Casimir inequalities for the spin-3/2 Heisenberg sawtooth chain

Each cell n ∈ ℤ has spins aₙ and bₙ of length 3/2 (ħ = 1), and

H = Σₙ [2 (aₙ·bₙ + bₙ·aₙ₊₁) − aₙ·aₙ₊₁].

Bound the ground-state energy per cell, e, in exact rationals by adding angular momenta.

Bounds and percentage ranges are rounded outwards (lower ends down, upper ends up). The gap and percentages come from the printed bounds.

Averaged over n, let x = ⟨aₙ·bₙ + bₙ·aₙ₊₁⟩/2 and y = ⟨aₙ·aₙ₊₁⟩, so that e = 4x − y. A block here is two groups of spins, with one coupling inside each and one between them. The pairs in a group of total length A add up to [A(A + 1) − Σs(s + 1)]/2, and groups of lengths A ≥ B have a scalar product in [−B(A + 1), AB]. A block's lowest level, averaged over its images under the lattice's symmetries, is a linear inequality on the means, and a linear program combines these.

Single bonds give x ≥ −15/4 and y ≤ 9/4, so e ≥ −15 − 9/4 = −69/4 = −17.25.

Blocks of three spins:
- b₁·(a₁ + a₂) ≥ −3/2×(3 + 1), so x ≥ −3 (the last optimum had −15/4).
Then e = 4x − y ≥ −12 − 9/4 = −57/4 = −14.25. An optimal point is x = −3, y = 9/4. Such blocks of four, five or six gain nothing in x and y alone.

All two-group blocks of up to six among seven consecutive spins (ordered a₁, b₁, a₂, …), with 9 unknowns, stay at −57/4.

From above, take products of blocks in which two groups at full length are coupled to their least total spin. The projection theorem gives the moments, and a bond between blocks has their product. Periods of 1, 2, 3 and 4 cells were searched.
- Single spins, repeated every cell: point a₁ up and b₁ down. Then x = −9/4 and y = 9/4, so e ≤ −45/4 = −11.25.
- Pairs: nothing lower was found.
- Up to five spins, repeated every four cells: couple a₁ + a₂ (spin 3) with b₁ to total spin 3/2, pointing up, so that, for example, ⟨a₁·b₁⟩ = −3, ⟨aᶻ₁⟩ = 6/5 and ⟨bᶻ₁⟩ = −9/10; couple b₂ + b₃ + b₄ (spin 9/2) with a₃ + a₄ (spin 3) to total spin 3/2, pointing down, so that, for example, ⟨b₂·a₃⟩ = −11/4, ⟨bᶻ₂⟩ = −11/10 and ⟨aᶻ₃⟩ = 9/10. Then x = (−2×3 − 2×33/25 − 4×11/4)/8 = −491/200 and y = (2×9/4 + 2×27/25)/4 = 333/200, so e ≤ −2297/200 = −11.485.

Numerically, locally translation-invariant density matrices on 6 spins certify e ≥ −13.688 (0.8 s for the best cluster tried), and a matrix-product state of bond dimension 32 certifies e ≤ −13.264 (1 s). The gap between the rational bounds −57/4 and −2297/200 is 2.77, about 21% of |e| ≈ 13.264. By the numerical bounds, the rational lower bound's own error is 20 to 36% of that gap.

The matrix-product state has x = −2.813 and y = 2.013 (uncertified). Its excess over −57/4, which includes its own error, is the sum of each inequality's slack times its multiplier:

inequality | slack | multiplier | product
x ≥ −3 | 0.187 | 4 | 0.748
y ≤ 9/4 | 0.237 | 1 | 0.237

These products, from the rounded means, add up to 0.985.